A donor near a hard surface in a strong magnetic field

A unit charge sits at the origin, and the electron is kept to −0.1 < z by a hard wall, with no image forces. In effective atomic units the nonrelativistic electron has H = ½(p + A)² − 500 − 1/r, with A = 500(−y, x, 0), so B = 1000, and the lowest Landau level is at 0. In the 3D continuum, enclose E, the lowest level with L_z = 0.

Bounds, including those on constants and percentages, are rounded outwards (lower ones down, upper ones up). Gaps and percentages come from the printed numbers.

The Landau level n costs 1000n. Let Vₙ(z) be the attraction's element between levels 0 and n. A unit charge at the origin has V₀ = √500·g, with ζ = √500·|z| and g = √π exp(ζ²) erfc ζ. That peaks at √(500π) ≤ 39.7, where (Vₙ/V₀)² = 1/4, 9/64 and 25/256 for n = 1, 2, 3, and falls as 1/|z| − 0.001/|z|³. On n ≥ 1, a computed matrix norm gives 1/r ≤ 1.61n√B, so the attraction uses at most 1.61/√1000 ≤ 0.051 of those levels' cost. Completing the square on them puts E between the lowest levels of the 1D wells V₀ and
  W = V₀ + Y/0.949,  Y = Σ Vₙχₙ over all n ≥ 1.
Freezing z gives χₙ = Vₙ/(1000n), and Schur's test allows the smoothed χₙ = (1000n + ½p_z²)⁻¹Vₙ, taken on the whole line. The table's Y is summed from unrounded Vₙ.
z | axial attraction | V₀ | V₁ | V₂ | frozen Y | smoothed Y
0 | ∞ | 39.6 | 19.8 | 15 | 0.69 | 0.35
0.01 | 100 | 31.3 | 12.2 | 7.8 | 0.20 | 0.16
0.02 | 50.0 | 25.5 | 7.86 | 4.2 | 0.075 | 0.076
0.04 | 25.0 | 18.2 | 3.61 | 1.4 | 0.014 | 0.019
0.08 | 12.5 | 11.1 | 1.06 | 0.23 | 0.0011 | 0.0018
0.2 | 5.00 | 4.88 | 0.109 | 0.0068 | 1.2e-5 | 1.4e-5
0.8 | 1.25 | 1.25 | 0.00194 | 8.9e-6 | 3.7e-9 | 3.8e-9

With fine steps, and χ₁ to χ_N smoothed and used in the trial f(z)(|0⟩ + Σχₙ|n⟩):
N | lower | upper | gap/binding | seconds
0 | −0.9803 | −0.9773 | 0.31% | 0.3
1 | −0.9798 | −0.9786 | 0.12% | 0.3
3 | −0.97968 | −0.97906 | 0.063% | 0.2
10 | −0.97963 | −0.97920 | 0.044% | 0.2
40 | −0.97962 | −0.97923 | 0.040% | 0.2
Relative gaps use the electron's binding energy at the best upper bound, 0.97923. The adiabatic approximation, which keeps V₀ alone, has its level between −0.97754 and −0.97735. So the fine steps account for a gap of at most 0.020%, and that approximation misses between 0.17% and 0.24% of the binding.

The adiabatic state has ⟨V₀⟩ ≈ 2.67, ⟨z⟩ ≈ 0.78 and √⟨z²⟩ ≈ 0.959 (uncertified), and rms distance from the axis √(2/1000) ≈ 0.0447.

Varying the wall's z:
wall's z | lower | upper
1 | −0.180345 | −0.180322
0 | −0.492534 | −0.492449
−0.2 | −3.1994 | −3.1976
−0.5 | −7.1415 | −7.1389
−1 | −7.6500 | −7.6475
−2 | −7.6638 | −7.6613